Two-electron density-matrix bounds for 1,2-dioxetanone (C₂H₂O₃), (10e, 9o)

The model geometry is Cs, with these bond lengths in Å: C1–O1 1.18; C1–C2 1.51; C1–O3 1.37; C2–O2 1.44; O2–O3 1.42; C2–H1, C2–H2 1.09. Angles: O2–C2–C1 86°, O1–C1–C2 140°, H1–C2–C1 116°. Dihedrals: H1–C2–C1–O3 113°, O2–C2–C1–O3 0°, O1–C1–C2–O2 180°. H is the Coulomb Hamiltonian of 10 electrons in the 9 natural orbitals of a ¹A′ CASSCF/cc-pVDZ solution, with 14 inner orbitals (13 a′, 1 a″) kept full. This finite model is defined by its integrals in double precision, and its lower bounds say nothing about the continuum.

Orbitals (Cs labels; main atomic weights):
1 (a″): O3 2p
2 (a′): σ(C–C, C–H); C2 2s 40%, H 1s 33%
3 (a″): σ(C–H); C2 2p 55%, H 1s 41%
4 (a′): σ(C1–C2); C2 2p 52%, C1 2p 21%
5 (a″): π(C1–O1); O1 2p 68%, C1 2p 28%
6 (a″): π*(C1–O1); C1 2p 58%, O1 2p 30%
7 (a′): σ*(C1–C2); C2 2p 28%, C1 2s 23%, C1 2p 22%
8 (a″): σ*(C–H); H 1s 53%, C2 2p 38%
9 (a′): σ*(C–H); H 1s 52%, C2 2p 22%

The determinant Φ with occupations |222220000⟩ lies at −301.3772 hartree. E is H's lowest singlet eigenvalue, in millihartree (mEh) from there, and −E will be called the correlation energy. How closely does each positivity condition bound E, and what does it forbid?

Energy bounds are rounded outwards (lower ones down, upper ones up). The gaps and percentages that follow come from the printed numbers, and are rounded down where marked ≥.

⟨H⟩ is linear in the one- and two-electron density matrices (the moments), so its minimum under conditions that every state obeys is a lower bound, here certified in interval arithmetic. The minimizing moments are called the optimum. With annihilators a, occupations n = a†a and their total N, ⟨B†B⟩ ≥ 0 for any linear combination B of monomials aa (D), a†a† (Q) or a†a (G). For aaa (T1) or a†aa (T2), the three-electron terms cancel in ⟨B†B + BB†⟩ ≥ 0. The moments are spin-invariant, and obey the sum rules ⟨X(N − 10)⟩ = ⟨XS_z⟩ = 0 for X = 1 or a†a. So the 10 electrons form 15 singlet and 30 triplet pairs, and the 8 holes 10 and 18. The 906 distinct moments fill blocks of these sizes.
operators | A′ | A″
D, Q, spin 0 | 25 | 20
D, Q, spin 1 | 16 | 20
G, spin 0 | 41 | 40
G, spin 1 | 41 | 40
T1, spin 1/2 | 120 | 120
T1, spin 3/2 | 44 | 40
T2, spin 1/2 | 364 | 365
T2, spin 3/2 | 164 | 160

H couples Φ by V = 171 mEh to a function with occupations |222202000⟩ that lies Δ = 969 above it, so those two alone reach about Δ/2 − √(V² + Δ²/4) = −29. Full CI (2,676 ¹A′ functions) gives a state Ψ with the leading weights |222220000⟩ 0.942, |222202000⟩ 0.027, |222020200⟩ 0.0043, |220220020⟩ 0.0039, |211220011⟩ 0.0039, |221120011⟩ 0.0027 and occupations 1.999, 1.984, 1.978, 1.978, 1.942, 0.060, 0.020, 0.019, 0.019. Ψ proves E ≤ −90.1810 and is numerically exact, so a lower bound's gap to that is its own slack. Among cheaper upper bounds, CISD (121 functions) gives −86.4, CISDT (541 functions) gives −86.7 and CISDTQ (1,395 functions) gives −90.120.

In the ladder, Pauli caps each spin orbital at one electron. An eigenvalue is the least value of a condition's mean square over B with coefficients of norm 1, and the last column has those below −10⁻⁵ of the next two conditions, at each optimum.
conditions | E ≥ | gap | gap over −E | seconds | eigenvalues
D | −5972 | 5881.819 | 6522% | 2.9 | Q −3.9, G −20
D+Pauli | −4586 | 4495.819 | 4985% | 1.3 | Q −1.0, G −6.8
DQ | −536 | 445.819 | 494% | 0.4 | G −1.6, T1 −0.47
DG | −105.77 | 15.589 | 17% | 0.7 | Q −0.025, T1 −0.022
DQG | −99.46 | 9.279 | 10% | 0.9 | T1 −0.0053, T2 −0.011
DQG+T1 | −92.41 | 2.229 | 2.5% | 2.4 | T2 −0.0033
DQG+T2 | −90.3332 | 0.1522 | 0.17% | 15 | T1 −0.00003
DQG+T1+T2 | −90.3296 | 0.1486 | 0.16% | 18 | –

D alone lets orbital 2 [σ(C–C, C–H)] hold 4.22 electrons, and Pauli closes 24% of the D gap.

The D+Pauli optimum violates Q, for example on orbital 1 [O3 2p]. For B = a†₁↑a†₁↓, B†B = (1−n₁↑)(1−n₁↓) = 1 − n₁↑ − n₁↓ + n₁↑n₁↓ has the rounded mean 0.000 in Ψ, but −0.991 in that optimum. In all, Q closes 90% of the D+Pauli gap. Imposing this inequality alone gives E ≥ −4334, or 6.2% of the gain from Q.

The DQ optimum violates G, for example on orbitals 3 [σ(C–H)], 5 [π(C1–O1)] and 8 [σ*(C–H)]. Take B₁ = a†₅↑a₃↓ and B₂ = a†₅↑a₈↓.
rounded mean of | Ψ | DQ
B₁†B₁ = n₃↓(1−n₅↑) = n₃↓ − n₃↓n₅↑ | 0.028 | 0.266
B₂†B₂ = (1−n₅↑)n₈↓ = n₈↓ − n₅↑n₈↓ | 0.000 | −0.055
B₁†B₂ = (1 − n₅↑)a†₃↓a₈↓ | 0.000 | −0.252
The last column's −0.055 for B₂ is already impossible, and the cross term makes it worse. For B = B₁ + B₂, ⟨B†B⟩ = 0.266 − 0.055 − 2×0.252 = −0.293, against 0.028 in Ψ. In all, G closes 98% of the DQ gap. Imposing this 2×2 block alone gives E ≥ −532, or 0.9% of the gain from G. All of G on these 3 orbitals gives E ≥ −518, or 4.1% of that gain.

Q closes 40% of the DG gap. Its eigenvalue −0.025 at that optimum belongs to B = 0.54 a†₃↑a†₃↓ + 0.50 a†₄↑a†₄↓ + 0.37 a†₂↑a†₂↓ + 0.31 a†₅↑a†₅↓ − 0.27 a†₅↑a†₆↓ + …

The DQG optimum violates T1, for example on orbitals 4 [σ(C1–C2)], 6 [π*(C1–O1)], 7 [σ*(C1–C2)] and 9 [σ*(C–H)]. Take B₁ = a₉↑a₆↓a₄↑ and B₂ = a₇↑a₆↓a₄↑ (braces are anticommutators).
rounded mean of | Ψ | DQG
{B₁†, B₁} = n₄↑n₆↓n₉↑ + (1−n₄↑)(1−n₆↓)(1−n₉↑) = 1 − n₄↑ − n₆↓ − n₉↑ + n₄↑n₆↓ + n₄↑n₉↑ + n₆↓n₉↑ | 0.0072 | 0.0064
{B₂†, B₂} = n₄↑n₆↓n₇↑ + (1−n₄↑)(1−n₆↓)(1−n₇↑) | 0.0042 | 0.0005
{B₁†, B₂} = [n₄↑n₆↓ − (1−n₄↑)(1−n₆↓)]a†₉↑a₇↑ = −(1 − n₄↑ − n₆↓)a†₉↑a₇↑ | 0.0026 | 0.0035
In the last column the cross term's size exceeds the Cauchy–Schwarz limit √(0.0064×0.0005) = 0.0018. For B = B₁ − 2B₂, ⟨B†B + BB†⟩ = 0.0064 + 4×0.0005 − 4×0.0035 = −0.0056, against 0.0136 in Ψ. In all, T1 closes 76% of the DQG gap. Imposing this 2×2 block alone gains next to nothing. All of T1 on these 4 orbitals gives E ≥ −99.40, or 0.9% of the gain from T1.

The DQG optimum violates T2, for example on orbitals 4 [σ(C1–C2)], 5 [π(C1–O1)], 7 [σ*(C1–C2)] and 9 [σ*(C–H)]. Take B₁ = a†₅↓a₉↑a₄↑ and B₂ = a†₅↓a₇↑a₄↑.
rounded mean of | Ψ | DQG
{B₁†, B₁} = n₄↑(1−n₅↓)n₉↑ + (1−n₄↑)n₅↓(1−n₉↑) = n₅↓ − n₄↑n₅↓ + n₄↑n₉↑ − n₅↓n₉↑ | 0.0074 | 0.0065
{B₂†, B₂} = n₄↑(1−n₅↓)n₇↑ + (1−n₄↑)n₅↓(1−n₇↑) | 0.0039 | 0.0004
{B₁†, B₂} = [n₄↑(1−n₅↓) − (1−n₄↑)n₅↓]a†₉↑a₇↑ = (n₄↑ − n₅↓)a†₉↑a₇↑ | 0.0026 | 0.0037
In the last column the cross term's size exceeds the Cauchy–Schwarz limit √(0.0065×0.0004) = 0.0016. For B = B₁ − 2B₂, ⟨B†B + BB†⟩ = 0.0065 + 4×0.0004 − 4×0.0037 = −0.0067, against 0.0126 in Ψ. In all, T2 closes 98% of the DQG gap. Imposing this 2×2 block alone gives E ≥ −99.44, or 0.2% of the gain from T2. All of T2 on these 4 orbitals gives E ≥ −99.35, or 1.2% of that gain.

The DQG+T1 optimum violates T2, for example on orbitals 3 [σ(C–H)], 4 [σ(C1–C2)], 5 [π(C1–O1)], 6 [π*(C1–O1)] and 7 [σ*(C1–C2)]. Take B₁ = a†₆↓a₅↑a₃↑, B₂ = a†₅↓a₆↑a₃↑, B₃ = a†₄↓a₇↑a₅↑ and B₄ = a†₅↓a₆↑a₅↑, with {B₂†, B₃} = 0.
rounded mean of | Ψ | DQG+T1
{B₁†, B₁} = n₃↑n₅↑(1−n₆↓) + (1−n₃↑)(1−n₅↑)n₆↓ = n₆↓ + n₃↑n₅↑ − n₃↑n₆↓ − n₅↑n₆↓ | 0.959766 | 0.964758
{B₂†, B₂} = n₃↑(1−n₅↓)n₆↑ + (1−n₃↑)n₅↓(1−n₆↑) | 0.037978 | 0.033351
{B₃†, B₃} = (1−n₄↓)n₅↑n₇↑ + n₄↓(1−n₅↑)(1−n₇↑) | 0.033835 | 0.032297
{B₄†, B₄} = n₅↑(1−n₅↓)n₆↑ + (1−n₅↑)n₅↓(1−n₆↑) | 0.000630 | 0.000592
{B₁†, B₂} = −[n₃↑ + (1−n₃↑)]a†₅↑a†₅↓a₆↓a₆↑ = −a†₅↑a†₅↓a₆↓a₆↑ | 0.164833 | 0.165442
{B₁†, B₃} = −[n₅↑ + (1−n₅↑)]a†₃↑a†₄↓a₇↑a₆↓ = −a†₃↑a†₄↓a₇↑a₆↓ | 0.001315 | 0.000905
{B₁†, B₄} = [n₅↑ + (1−n₅↑)]a†₃↑a†₅↓a₆↓a₆↑ = a†₃↑a†₅↓a₆↓a₆↑ | 0.005168 | 0.004758
{B₂†, B₄} = [(1−n₅↓)n₆↑ − n₅↓(1−n₆↑)]a†₃↑a₅↑ = −(n₅↓ − n₆↑)a†₃↑a₅↑ | 0.001873 | 0.001524
{B₃†, B₄} = −[n₅↑ + (1−n₅↑)]a†₅↓a†₇↑a₆↑a₄↓ = −a†₅↓a†₇↑a₆↑a₄↓ | 0.003291 | 0.003960
For B = B₁ − 7B₂ − 6B₃ + 45B₄, the last column gives ⟨B†B + BB†⟩ = 0.964758 + 49×0.033351 + 36×0.032297 + 2025×0.000592 − 14×0.165442 − 12×0.000905 + 90×0.004758 − 630×0.001524 − 540×0.003960 = −0.036899, against 0.499046 in Ψ. In all, T2 closes 93% of the DQG+T1 gap. Imposing this 4×4 block alone gains next to nothing. All of T2 on these 5 orbitals gives E ≥ −92.38, or 1.4% of the gain from T2.

The optima's moments, here and above, are uncertified. In this selection, n with no arrow counts both spins, and S is an orbital's spin.
rounded mean of | Ψ | DQG+T1+T2 | DQG+T1 | DQG | DQ
n₁ | 1.999 | 1.999 | 1.998 | 1.998 | 1.979
n₂ | 1.984 | 1.984 | 1.984 | 1.981 | 1.579
n₃ | 1.978 | 1.978 | 1.977 | 1.976 | 1.599
n₄ | 1.978 | 1.978 | 1.976 | 1.974 | 1.509
n₅ | 1.942 | 1.942 | 1.942 | 1.940 | 1.058
n₆ | 0.060 | 0.060 | 0.061 | 0.062 | 0.945
n₇ | 0.020 | 0.021 | 0.022 | 0.024 | 0.518
n₈ | 0.019 | 0.019 | 0.020 | 0.023 | 0.401
n₉ | 0.019 | 0.019 | 0.020 | 0.022 | 0.412
a†₆↑a†₆↓a₅↓a₅↑ | −0.165 | −0.165 | −0.165 | −0.168 | −0.009
a†₇↑a†₇↓a₄↓a₄↑ | −0.066 | −0.067 | −0.066 | −0.074 | −0.122
a†₈↑a†₈↓a₃↓a₃↑ | −0.064 | −0.064 | −0.066 | −0.070 | −0.126
S₈·S₉ | −0.005 | −0.005 | −0.005 | −0.004 | 0.019

So −90.3296 ≤ E ≤ −90.1810. CISD provably holds at least 86.4/99.46 ≥ 86.8% of the correlation energy by DQG, and 86.4/90.3296 ≥ 95.6% by DQG+T1+T2.